Lowest level of a polyomino of 13 squares with repulsive and attractive walls

· · · A ·
· · B C D
E F G H ·
I J K L ·
· · · M ·

In the union of these 13 unit squares, a particle has the energy ∫|∇ψ|² + ∮αψ², so that ∂ψ/∂n + αψ = 0 on the boundary. Here α = −1.5 along the top of A, the right of D and the bottom of D; and α = 0.5 on every other wall. Bound the lowest eigenvalue λ, in the continuum, and decide its sign. Also bound s = ∫ψ² over the walls with α = −1.5, for the normalized ground state.

Bounds are rounded outwards (lower ones down, upper ones up). Gaps and the bounds on s come from the printed numbers.

A constant ψ gives λ ≤ (0.5×17 − 1.5×3)/13 = 4/13. Along a straight run of squares, the energy per unit probability is at least the lowest level of an interval with the same length and end coefficients.

direction | runs | length | α at the ends | level ≥
along x | A, M | 1 | 0.5, 0.5 | 0.921
along x | BCD | 3 | −1.5, 0.5 | −2.251
along x | EFGH, IJKL | 4 | 0.5, 0.5 | 0.185
along y | ACHLM | 5 | −1.5, 0.5 | −2.251
along y | BGK | 3 | 0.5, 0.5 | 0.264
along y | D | 1 | −1.5, 0.5 | −2.462
along y | EI, FJ | 2 | 0.5, 0.5 | 0.426

No square's two runs are cheaper than D's, so slicing gives λ ≥ −4.713.

From above, try a piecewise bilinear ψ with these corner values:

 ·  ·  ·  0  0  ·
 ·  ·  0  0  1  6
 0  0  0  0  2 20
 0  0  0  0  0  ·
 0  0  0  0  0  ·
 ·  ·  ·  0  0  ·

Summed over A to M, ∫|∇ψ|² = (4 + 0 + 16 + 1300 + 0 + 0 + 0 + 16 + 0 + 0 + 0 + 0 + 0)/6 = 668/3 and ∫ψ² = (4 + 0 + 28 + 2500 + 0 + 0 + 0 + 16 + 0 + 0 + 0 + 0 + 0)/36 = 637/9. The integral of ψ² is 1000/3 where α = −1.5 and 16 where α = 0.5. So λ ≤ −2424/637 ≤ −3.805.

Hersch's method gives each shared edge its own number p, and adds p∫ψ² over that edge to the energy on one side and −p∫ψ² on the other, which changes nothing in total. Each square then separates into intervals with these Robin coefficients at their ends (α at walls), and λ is at least the lowest square's level. The table gives each interval's two coefficients and its ground state, with rounded constants and coordinates measured within the square, and adds up the exact levels, each rounded down.

square | x ends: ground state | y ends: ground state | level ≥
A | (0.5, 0.5): cos(0.960x − 0.48) | (−2.15, −1.5): cosh(2.34(1−y) − 0.76) | 0.921 − 5.478 = −4.557
B | (0.5, −2.16): cosh(2.19x + 0.23) | (−0.13, 0.5): cos(0.521y + 0.24) | −4.814 + 0.270 = −4.544
C | (2.16, −2.8): cosh(2.80x + 1.0) | (2.54, 2.15): cos(1.82y − 0.95) | −7.855 + 3.306 = −4.549
D | (2.8, −1.5): sinh(1.45x + 0.57) | (−1.5, 0.5): cosh(1.57(1−y) + 0.33) | −2.098 − 2.462 = −4.560
E | (0.5, −2.24): cosh(2.27x + 0.22) | (0.18, 0.5): cos(0.789y − 0.22) | −5.157 + 0.622 = −4.535
F | (2.24, −2.33): cosh(2.33x + 2.0) | (0.49, 0.5): cos(0.956y − 0.47) | −5.433 + 0.913 = −4.520
G | (2.33, −2.44): cosh(2.44x + 1.9) | (2.28, 0.13): sin(1.20y + 0.48) | −5.958 + 1.430 = −4.528
H | (2.44, 0.5): sin(1.40x + 0.52) | (2.29, −2.54): cosh(2.54y + 1.5) | 1.947 − 6.460 = −4.513
I | (0.5, −2.14): cosh(2.17x + 0.23) | (0.5, −0.18): cos(0.456y − 0.83) | −4.731 + 0.207 = −4.524
J | (2.14, −2.08): sinh(2.08x + 2.1) | (0.5, −0.49): sinh(0.484y + 2.1) | −4.323 − 0.235 = −4.558
K | (2.08, −0.26): sin(0.883x + 0.40) | (0.5, −2.28): cosh(2.31y + 0.22) | 0.779 − 5.333 = −4.554
L | (0.26, 0.5): cos(0.838x − 0.30) | (2.31, −2.29): sinh(2.29y + 2.7) | 0.702 − 5.244 = −4.542
M | (0.5, 0.5): cos(0.960x − 0.48) | (0.5, −2.31): cosh(2.34y + 0.22) | 0.921 − 5.467 = −4.546

Hence λ ≥ −4.560, set by D. Subdividing tightens this. Each row below uses the optimal p on its grid for the lower bound, and Rayleigh–Ritz with piecewise biquadratic functions for the upper one. The best trial state's kinetic energy is 4.59. Graded parts grow as 1:3:5:… from both ends.

parts per side | numbers p | functions | lower | upper | gap/kinetic energy | time
1 | 16 | 73 | −4.559 | −4.453 | 2.3% | 7 ms
2 equal | 84 | 249 | −4.541 | −4.495 | 1.0% | 20 ms
4 graded | 376 | 913 | −4.519 | −4.507 | 0.26% | 40 ms
8 graded | 1584 | 3489 | −4.5123 | −4.5092 | 0.068% | 0.1 s
16 graded | 6496 | 13633 | −4.51034 | −4.50953 | 0.018% | 0.7 s

The attraction pulls λ below zero, which the bilinear trial state is the first to prove.

If α = −1.5 is changed to β, the old ground state shows that the new level is at most −4.50953 + (β + 1.5)s.

β | lower | upper | hence
−2.25 | −10.177 | −10.175 | s ≤ 7.56
−1.65 | −5.4761 | −5.4747 | s ≤ 6.45
−1.35 | −3.6261 | −3.6245 | s ≥ 5.88
−0.75 | −0.8678 | −0.8661 | s ≥ 4.85

The best biquadratic trial state has s = 6.17, with 53.3% along the right of D, 46.7% along the bottom of D and <0.1% along the top of A.